Classical Heisenberg spins on the stacked honeycomb lattice, with J₁, J₂ and J₃′

The infinite stacked honeycomb lattice consists of the integer points (x, y, z) with x − y not divisible by 3, with metric R² = x² + xy + y² + 2z². Each site has a classical unit vector S in three dimensions, and H = Σ J Sᵢ·Sⱼ, counting each pair once, with couplings labelled by symmetry class.

class | R² | example | pairs per site
1 | 1 | (1,0,0) to (0,1,0) | 3/2
2 | 2 | (1,0,0) to (1,0,1) | 1
3′ | 3 | (2,0,0) to (0,1,0), Δz = 0 | 3

Bound the ground-state energy per site, E₀, for (J₁, J₂, J₃′) = (−8, 3, 4), (4, −1, 2), (3, 1, 1) and (4, 1, 1).

Upper bounds given as decimals are rounded up. Gaps come from the printed bounds.

The Luttinger–Tisza method relaxes |S| = 1 on every site to ⟨|S|²⟩ = 1 on average. The energy is then a quadratic form in Fourier modes, so E₀ ≥ min λ(k), where λ is the lowest eigenvalue of Λ = ½ Σ J e^(ik·r), summed over the separations r from one sublattice to another. Here k·r = ux + vy + wz, and the sublattices are those of (0,1,0) and (1,0,0). The nonzero upper entries are
Λ₁₁ = Λ₂₂ = J₂ cos w + J₃′(cos(2u−v) + cos(u+v) + cos(u−2v))
Λ₁₂ = (1/2)J₁(e^(i(u−v)) + e^(iv) + e^(−iu))

Symmetric points of the zone, with some exact eigenvalues, are:
k₁ = (0°, 0°, 0°): (2J₂ + 6J₃′ − 3J₁)/2, (3J₁ + 2J₂ + 6J₃′)/2
k₂ = (120°, 0°, 0°): (2J₂ − 3J₃′)/2 (×2)
k₃ = (−60°, 60°, 0°): (2J₂ − J₁ − 2J₃′)/2, (J₁ + 2J₂ − 2J₃′)/2
k₄ = (0°, 0°, 180°): (6J₃′ − 3J₁ − 2J₂)/2, (3J₁ − 2J₂ + 6J₃′)/2
k₅ = (120°, 0°, 180°): (−2J₂ − 3J₃′)/2 (×2)
k₆ = (120°, 60°, 180°): (−J₁ − 2J₂ − 2J₃′)/2, (J₁ − 2J₂ − 2J₃′)/2

For (−8, 3, 4), in terms of each class's mean C = ⟨Sᵢ·Sⱼ⟩, the energy per site is E = −12C₁ + 3C₂ + 12C₃′ ≥ −27. A squared sum of the spins a, b, c, … of a cluster is never negative, and averaging it over the cluster's symmetry images constrains these means. Brackets give the classes of its pairs.
On the centred triangle a (1,−1,0), b (1,0,0), c (2,0,0), d (0,1,0) [ab, bc, bd in class 1; ac, ad, cd in 3′], ⟨|a − b + c + d|²⟩ = 4 − 6C₁ + 6C₃′, so L₁ = 2 − 3C₁ + 3C₃′ ≥ 0. So E + 11 = 4L₁ + 3(1 + C₂) ≥ 0.
In floating point, λ = 3, −3, −5, −3, −9, −11 at the symmetric points. The least found is −11, at k₆.
Coplanar spins at azimuth k·r + φ on the site at r (one φ for each sublattice), with k = (0°, −90°, 180°), φ = (0°, 0°), all at polar angle 90° (as whenever none is given), have C = (1/3, −1, −1/3) and E = −11. So E₀ = −11. Relative to the size of the upper bound, the gaps were 145% (bonds) and 0 (squares). The lower bound used only ⟨|S|²⟩ = 1, so it holds for every mode. The uniform mode has eigenvalue 3, so at magnetization M, E ≥ −11 + 14M², and a field h ≥ 28, which adds −hM, saturates the spins.

For (4, −1, 2), E = 6C₁ − C₂ + 6C₃′ ≥ −13.
On the sites of L₁, ⟨|a + b + c + d|²⟩ = 4 + 6C₁ + 6C₃′, so L₂ = 2 + 3C₁ + 3C₃′ ≥ 0. So E + 5 = 2L₂ + (1 − C₂) ≥ 0.
Here λ = −1, −4, −5, 1, −2, −3 at the symmetric points. The least found is −5, at k₃.
Collinear spins with k = (180°, 0°, 0°), φ = (0°, 0°) have C = (−1/3, 1, −1/3) and E = −5. So E₀ = −5. The gaps were 160% (bonds) and 0 (squares).

For (3, 1, 1), E = (9/2)C₁ + C₂ + 3C₃′ ≥ −17/2.
On the sites of L₁, ⟨|2a + 3b + 2c + 2d|²⟩ = 21 + 36C₁ + 24C₃′, so L₃ = 7 + 12C₁ + 8C₃′ ≥ 0. So E + 29/8 = (3/8)L₃ + (1 + C₂) ≥ 0.
Here λ = −1/2, −1/2, −3/2, −5/2, −5/2, −7/2 at the symmetric points. The least found is −29/8, at k = (70°, −10.2°, 180°).
Coplanar spins with k = (0°, 75.5°, 180°), φ = (0°, 180°) have C = (−0.50025, −1, −0.12462) and E ≤ −3.6249. So −29/8 ≤ E₀ ≤ −3.6249. The gaps were 134% (bonds) and 0.0028% (squares, at the level of rounding).

For (4, 1, 1), E = 6C₁ + C₂ + 3C₃′ ≥ −10.
On the sites of L₁, L₄ = ⟨|a + 2b + c + d|²⟩ = 7 + 12C₁ + 6C₃′ ≥ 0. So E + 9/2 = (1/2)L₄ + (1 + C₂) ≥ 0.
Here λ = −2, −1/2, −2, −4, −5/2, −4 at the symmetric points. The least found is −9/2, at k = (60°, 0°, 180°).
Coplanar spins with k = (0°, 60°, 180°), φ = (0°, 180°) have C = (−2/3, −1, 1/6) and E = −9/2. So E₀ = −9/2. The gaps were 122% (bonds) and 0 (squares).